Cutting a 12-site piece of the triangular lattice into fragments: lower bounds in the Hubbard model

The sites, with one orbital each, lie on a triangular grid:

 1   2   3       4
   5   6   7   8   9  10
        11          12

The 18 nearest-neighbour bonds are 1–2–3, 5–6–7–8–9–10, 1–5, 2–5, 2–6, 3–6, 3–7, 4–8, 4–9, 6–11, 7–11, 9–12 and 10–12. The Hamiltonian is H = −t Σ hᵢⱼ + U Σ nᵢ↑nᵢ↓, where hᵢⱼ = Σσ (c†ᵢσ cⱼσ + h.c.) hops along a bond. Here t = −1 and U = 6, so energies are in units of |t|.

We bound E₀, the lowest energy of this finite lattice model with 10 electrons, using interacting pieces of at most six sites.

Bounds are rounded outwards (lower ones down, upper ones up, after a tiny safety margin that can shift even round values), unless marked “about”. Gaps and percentages come from the printed numbers.

From above, the best determinant found, with Sᶻ = 1, gives −7.385 and a Lanczos vector of spin 0 over 627,264 determinants gives E₀ ≤ −8.785, with a hopping energy of −11.4. For a lower bound, put xᵢ = nᵢ − 1 and qᵢ = xᵢ²/2. Since Σxᵢ = −2, the on-site terms equal 6Σqᵢ − 6, and any multiple μ(Σxᵢ + 2) can be subtracted. If H is cut into pieces, E₀ is at least the sum of their lowest eigenvalues, each taken over all electron numbers N and spins S (Anderson's bound).

Start with the bonds. Each term is shared equally among those of the 18 pieces that contain it. Here μ = −3.6, which leaves a constant of 1.2. Like pieces share a row.

piece | how many | N, S | energy ≥
h₁₂ + 3q₁ + 1.5q₂ + 1.8x₁ + 0.9x₂ | 5 | 2, 0 | −1.2313
h₁₅ + 3q₁ + 2q₅ + 1.8x₁ + 1.2x₅ | 2 | 1, 1/2 | −1.2513
h₂₃ + 1.5q₂ + 2q₃ + 0.9x₂ + 1.2x₃ | 5 | 2, 0 | −1.3169
h₂₆ + 1.5q₂ + 1.2q₆ + 0.9x₂ + 0.72x₆ | 2 | 2, 0 | −1.4398
h₃₆ + 2q₃ + 1.2q₆ + 1.2x₃ + 0.72x₆ | 2 | 2, 0 | −1.3787
h₆,₁₁ + 1.2q₆ + 3q₁₁ + 0.72x₆ + 1.8x₁₁ | 1 | 2, 0 | −1.3058
h₁₀,₁₂ + 3(q₁₀ + q₁₂) + 1.8(x₁₀ + x₁₂) | 1 | 1, 1/2 | −1.3001

So E₀ ≥ 1.2 − 5×1.2313 − 2×1.2513 − 5×1.3169 − 2×1.4398 − 2×1.3787 − 1.3058 − 1.3001 = −22.2865. The pieces' ground states disagree: ⟨q₁⟩ is 0.144 in {1, 2} but 0.262 in {1, 5} (the symmetry-averaged trial state has 0.107). Moving a little of a term to the piece where it contributes the higher energy raises the sum.

The next table tunes the shares, then adds a free-electron piece that spans the whole graph (its minimum is −Σ|one-electron levels|), and then lets overlapping pieces trade terms Sᵢ·Sⱼ, xᵢxⱼ and longer hops that cancel in the sum. Each entry has its own tuned μ. A piece that lies inside a larger one is dropped. A linking piece is a bond that those rings miss, with its neighbours if that makes at most six.

pieces | how many | sites in each | equal | tuned | free piece | trades | gap/hopping energy | seconds
bonds | 18 | 2 | −22.29 | −21.89 | −13.76 | −13.76 | 44% | 1.1
stars (a site and its neighbours) | 5 | 4–6 | −10.25 | −9.73 | −9.73 | −9.60 | 7.1% | 5.7
connected triples | 28 | 3 | −15.70 | −11.05 | −11.02 | −10.92 | 19% | 9.0
triangles with linking pieces | 8 | 2–3 | −12.14 | −11.36 | −11.16 | −11.12 | 20% | 1.2
connected sets of four | 40 | 4 | −13.95 | −10.22 | −10.22 | −10.00 | 11% | 36
fused triangles (joined in pairs where they share a bond) with linking pieces | 7 | 2–4 | −11.16 | −10.65 | −10.57 | −10.44 | 15% | 2.0

For the stars, the three steps remove 35%, 0% and 9% of the equal shares' gap. Without the free piece, the tuned bonds do worse than simply dropping U, which gives about −15.49.

Here is a whole certificate on the stars, with the shares from the column “tuned” rounded. Here μ = −1.7, which leaves a constant of −2.6. A piece's slack is its mean in the trial state less its bound.

piece | copies | N, S | energy ≥ | slack
h₁₂ + h₁₅ + 0.4h₂₃ + 0.7h₂₅ + 0.5(h₂₆ + h₅₆) + 0.1h₃₆ + 6q₁ + 4.3q₂ + 0.8q₃ + 4.6q₅ + q₆ + 1.7x₁ + 1.3x₂ + 0.2x₃ + 1.4x₅ + 0.1x₆ | 1 | 4, 0 | −1.616 | 0.149
0.6(h₂₃ + h₃₇) + 0.3h₂₅ + 0.5(h₂₆ + h₅₆) + 0.9(h₃₆ + h₆,₁₁) + 0.7(h₆₇ + h₇,₁₁) + 1.7q₂ + 4.5(q₃ + q₆) + 1.4q₅ + 2.2q₇ + 5q₁₁ + 0.4x₂ + 1.3x₃ + 0.3x₅ + 1.5x₆ + 0.6x₇ + 1.4x₁₁ | 1 | 5, 1/2 | −2.167 | 0.320
0.4h₃₇ + 0.3(h₆₇ + h₇,₁₁) + 0.1h₆,₁₁ + 0.6h₇₈ + 0.7q₃ + 0.5q₆ + 3.4q₇ + 1.7q₈ + q₁₁ + 0.2x₃ + 0.1x₆ + 1.1x₇ + 0.6x₈ + 0.3x₁₁ | 1 | 4, 0 | −0.850 | 0.246
0.7h₄₈ + 0.5h₄₉ + 0.4h₇₈ + 0.6h₈₉ + 3.8q₄ + 0.4q₇ + 3.5q₈ + 1.3q₉ + 1.2x₄ + x₈ + 0.4x₉ | 1 | 4, 0 | −1.032 | 0.169
0.3h₄₈ + 0.5h₄₉ + 0.4h₈₉ + h₉,₁₀ + h₉,₁₂ + h₁₀,₁₂ + 2.2q₄ + 0.8q₈ + 4.7q₉ + 6(q₁₀ + q₁₂) + 0.5x₄ + 0.1x₈ + 1.3x₉ + 1.7(x₁₀ + x₁₂) | 1 | 5, 1/2 | −1.522 | 0.117

So E₀ ≥ −2.6 − 1.616 − 2.167 − 0.850 − 1.032 − 1.522 = −9.787. The slacks add up to 1.001, which is this certificate's gap up to rounding, and 32% of that lies in the piece on {2, 3, 5, 6, 7, 11}. The best entry in the table of all the cuts gives −9.60 ≤ E₀ ≤ −8.785.